Free energy of the three-level solid-on-solid model on the triangular lattice

The infinite triangular lattice has a site at each integer (x,y). Bonds join sites that differ by (1,0), (0,1) or (1,−1). Each site has a height h = 0 to 2, with steps gᵢⱼ = |hᵢ − hⱼ|, and eᵢ is 1 at either wall (h = 0 or 2) and 0 between them. The Boltzmann weight has a factor (2/3)^gᵢⱼ for each bond and 2^eᵢ for each site. Z sums these weights on a box of N sites with free boundaries. Bound p = lim (ln Z)/N, which is −βf per site.

Bounds are rounded outwards (lower ones down, upper ones up). Gaps and percentages come from the printed numbers, unless stated otherwise.

Give the states 0, 1, 2 independent probabilities (1/86, 5/86, 40/43) on every site. By Gibbs–Bogoliubov, p is at least any state's entropy plus its mean log weight, here 0.2845 + 0.4584 ln(2/3) + (81/86) ln 2, so p ≥ 0.7514.

Order the sites by y, then x, and write the weight as a product of one factor W per site, which depends on that site and on a few earlier ones, its shield. Summing over the last site turns its W into a number R(shield), and so on backwards, so each site multiplies Z by between min R and max R. Moving a positive factor from some sites in one W to their translates in another leaves p unchanged, and can make R more even. Site 0 is the origin, and its shield is the first k of 1, 2, … = (−1,0), (1,−1), (0,−1), (2,−1), (3,−1), (−2,0), (4,−1), (−3,0). Shield states are listed up to reflecting the heights.

With nothing moved, only the sites that interact with site 0 matter.
W = (2/3)^(g₀₁ + g₀₂ + g₀₃) · 2^e₀, so R(000) = 2 + 8/27 + 128/729 = 1802/729, R(001) = R(010) = R(100) = 4/3 + 4/9 + 64/243 = 496/243, R(002) = R(020) = R(022) = 8/9 + 8/27 + 32/81 = 128/81, R(011) = R(101) = R(110) = 8/9 + 2/3 + 32/81 = 158/81, R(012) = R(021) = R(102) = 2×16/27 + 4/9 = 44/27, R(111) = 2×16/27 + 1 = 59/27.
Hence 128/81 ≤ e^p ≤ 1802/729, and 0.457 ≤ p ≤ 0.905.

At k = 3, move factors from 2 to 0; 1,3 to 0,2 and 2,3 to 0,1.
W = (2/3)^(g₀₁ + g₀₂ + g₀₃) · 2^e₀ · (5/6)^(e₀ − e₂) · (8/9)^(g₀₁ + g₀₂ − g₁₃ − g₂₃), so R(000) = 2.391, R(001) = 1.688 + 0.533 + 0.208 = 2.429, R(002) = 2.269, R(010) = 1.729, R(011) = 1.668, R(012) = 1.681, R(020) = R(022) = 0.889 + 0.356 + 0.395 = 1.640, R(021) = 1.719, R(100) = 2.075, R(101) = 2.001, R(102) = 2.018, R(110) = 1.914, R(111) = 1.780.
Hence, rounding outwards, 1.639 ≤ e^p ≤ 2.429, and 0.494 ≤ p ≤ 0.888.

At k = 4, move factors from 1,2 to 0,4; 1,3 to 0,2; 2,3 to 0,1 and 2,4 to 1,0.
W = (2/3)^(g₀₁ + g₀₂ + g₀₃) · 2^e₀ · (6/7)^(g₀₄ − g₁₂) · (10/11)^(g₀₂ − g₁₃) · (8/9)^(g₀₁ − g₂₃) · (17/18)^(g₀₁ − g₂₄). The 41 sums run from R(1110) = 0.4789 + 0.9076 + 0.3518 ≈ 1.738 to R(0100) = 1.6845 + 0.4444 + 0.1723 ≈ 2.301.
Hence, rounding outwards, 1.738 ≤ e^p ≤ 2.302, and 0.552 ≤ p ≤ 0.834.

Next, arbitrary moved factors are optimized for each side separately, the lower one by a local search. The upper bound is then the Markov entropy decomposition, which replaces the entropy per site by that of a site given its shield. Gaps are relative to Δ = p − 0.4795, the gain over uniformly random states, which is 0.283 at the midpoint of the best bounds.
k | shield states | p ≥ | p ≤ | gap/Δ | time
3 | 14 | 0.758 | 0.829 | 25% | 0.2 s
4 | 41 | 0.759 | 0.785 | 9.2% | 0.3 s
5 | 122 | 0.759 | 0.779 | 7.1% | 0.3 s
6 | 365 | 0.7602 | 0.7702 | 3.5% | 0.9 s
7 | 1,094 | 0.7602 | 0.7672 | 2.5% | 3 s
8 | 3,281 | 0.7602 | 0.7651 | 1.7% | 25 s

Adding (2,−1) at k = 4 divides the gap by 2.7, while adding (3,−1) at k = 5 removes 23% of it. The table's best lower bound uses factors that break the symmetry as the product state does. The symmetric ones found give only 0.680. The Bethe approximation, 0.7580, lies 0.78% of Δ below the best lower bound. At k = 6, the upper bound is 0.905 with nothing moved, 0.8848 with one-site factors, 0.7744 with pairs, 0.7709 with triples and 0.7702 with four-site factors, as with all factors. Leaving one site that doesn't interact with site 0 out of the k = 6 shield raises the unrounded upper bound by these shares of Δ: (2,−1) 15%, (3,−1) 4.7%, (−2,0) 2.9%.

The local distribution that attains the k = 8 upper bound has, uncertified, ⟨gᵢⱼ⟩ = 0.216 and ⟨eᵢ⟩ = 0.913, against 0.153 and 0.942 in the product state. With the weight 2^(eᵢ) changed to w^(eᵢ), w = 5/3 gives p ≤ 0.6024 and w = 12/5 gives p ≤ 0.9339. As p is convex in ln w, with slope ⟨eᵢ⟩, chords to p ≥ 0.7602 prove 0.865 ≤ ⟨eᵢ⟩ ≤ 0.953, averaged over sites.